100 spins with all-to-all anisotropic exchange: bounds from sums of squares

100 spins ½ in a fully symmetric state have antiferromagnetic couplings along x and ferromagnetic ones along y, in a field (20, 0, 500). On the 101 states of S = 50, with [S_x, S_y] = iS_z,
H = S_x² − 2 S_y² − 20 S_x − 500 S_z.
Bound the lowest eigenvalue E.

Bounds are rounded outwards (lower ones down, upper ones up). Gaps come from the printed numbers, unless stated otherwise.

A coherent state along the unit vector n has ⟨S_x²⟩ = 2475 n_x² + 25, so ⟨H⟩ = 2475 n_x² − 4950 n_y² − 1000 n_x − 25000 n_z − 25. At n = (0.033, 0, √0.998911), E ≤ −25041.6. At the unrounded minimum the curvatures of ⟨H⟩/S are 302.3 and 599.2, so harmonic fluctuations would lower its −25041.69 by (√599.2 − √302.3)²/4, to −25054.26 (uncertified). With m the projection on the unrounded best n, the states m = 49 and 48 lie 451 and 902 above m = 50, and |⟨50|H|48⟩| ≈ 105. Mixing m ≥ 48 gives E ≤ −25053.85, m ≥ 46 gives E ≤ −25054.33 and m ≥ 42 gives E ≤ −25054.35.

Berezin–Lieb. H is an integral over coherent-state projectors, which resolve the identity, of a function found by S_x → 51 n_x and S_x² → 51·51.5 n_x² − 25.5. So E is at least that function's minimum on the sphere. The function is 2626.5 n_x² − 5253 n_y² − 1020 n_x − 25500 n_z + 25.5. Adding 12764.79 (n² − 1) and completing squares, E ≥ 25.5 − 12764.79 − 510²/15391.29 − 12750²/12764.79 ≥ −25491.5.

Real squares. Adding 4.95 times the Casimir S_x² + S_y² + S_z² = 2550 gives H + 12622.5 = 5.95 S_x² + 2.95 S_y² + 4.95 S_z² − 20 S_x − 500 S_z. Completing each square, E ≥ −12622.5 − 10²/5.95 − 250²/4.95 ≥ −25265.6. Equality would need the sharp values S_x ≈ 1.68, S_y = 0 and S_z ≈ 50.5, against ΔS_x ΔS_y ≥ |⟨S_z⟩|/2 ≈ 25.25.

Complex squares are positive too, and bring in the commutators:
A = 5.963 S_x + 4.201 iS_y − 9.941, A†A = 35.557369 S_x² + 17.648401 S_y² − 118.556366 S_x − 25.050563 S_z + 98.823481,
B = 4.963 S_z − 0.118 iS_y − 247.8995, B†B = 0.013924 S_y² + 24.631369 S_z² − 0.585634 S_x − 2460.650437 S_z + 61454.16210025.
With 4.963 times the Casimir,
H + 12655.65 = 5.963 S_x² + 2.963 S_y² + 4.963 S_z² − 20 S_x − 500 S_z = A†A/5.963 + B†B/4.963 + r S_y² − 9.941²/5.963 − 247.8995²/4.963,
where r = 2.963 − 4.201²/5.963 − 0.118²/4.963 ≈ 0.00054 > 0. So E ≥ −12655.65 − 9.941²/5.963 − 247.8995²/4.963 ≥ −25054.69.

Diagonalization gives E ≤ −25054.3553, which is about 12.7 below the best coherent state's −25041.69. Gaps are shares of that 12.7. The ground state's unrounded moments give ⟨A†A/5.963⟩ ≈ 0.0090, ⟨B†B/4.963⟩ ≈ 0.30 and ⟨r S_y²⟩ ≈ 0.019. The best sums of squares of polynomials of degree d in the spin give these bounds, beside the (uncertified) moments of their dual solutions. Each row has its own certificate, which isn't printed, so d = 1 can beat the rounded squares above.
d | operators | E ≥ | gap | ⟨S_x²⟩ | ⟨S_y²⟩ | ⟨S_z²⟩ | ⟨S_x⟩ | ⟨S_z⟩ | time
1 | 4 | −25054.6659 | 2.4% | 20.37 | 35.44 | 2494.19 | 1.67 | 49.94 | 20 ms
2 | 9 | −25054.3554 | 0.00079% | 20.53 | 35.13 | 2494.34 | 1.67 | 49.94 | 50 ms
exact | – | −25054.3554 | – | 20.53 | 35.13 | 2494.34 | 1.67 | 49.94 | –

For other spins, with the linear terms multiplied by S/50, the energy, that scale and each method's gap are below. The row S = 50 uses the figures above, and the others unrounded ones.
S | E ≤ | scale | Berezin–Lieb | real squares | d = 1 | d = 2
25/2 | −1572.8 | 3.03 | 3598% | 1718% | 10% | ≤0.01%
25 | −6272.9 | 6.24 | 3500% | 1684% | 5.0% | ≤0.01%
50 | −25054.3 | 12.7 | 3442% | 1663% | 2.4% | 0.00079%
100 | −100142.2 | 25.5 | 3427% | 1660% | 1.2% | ≤0.01%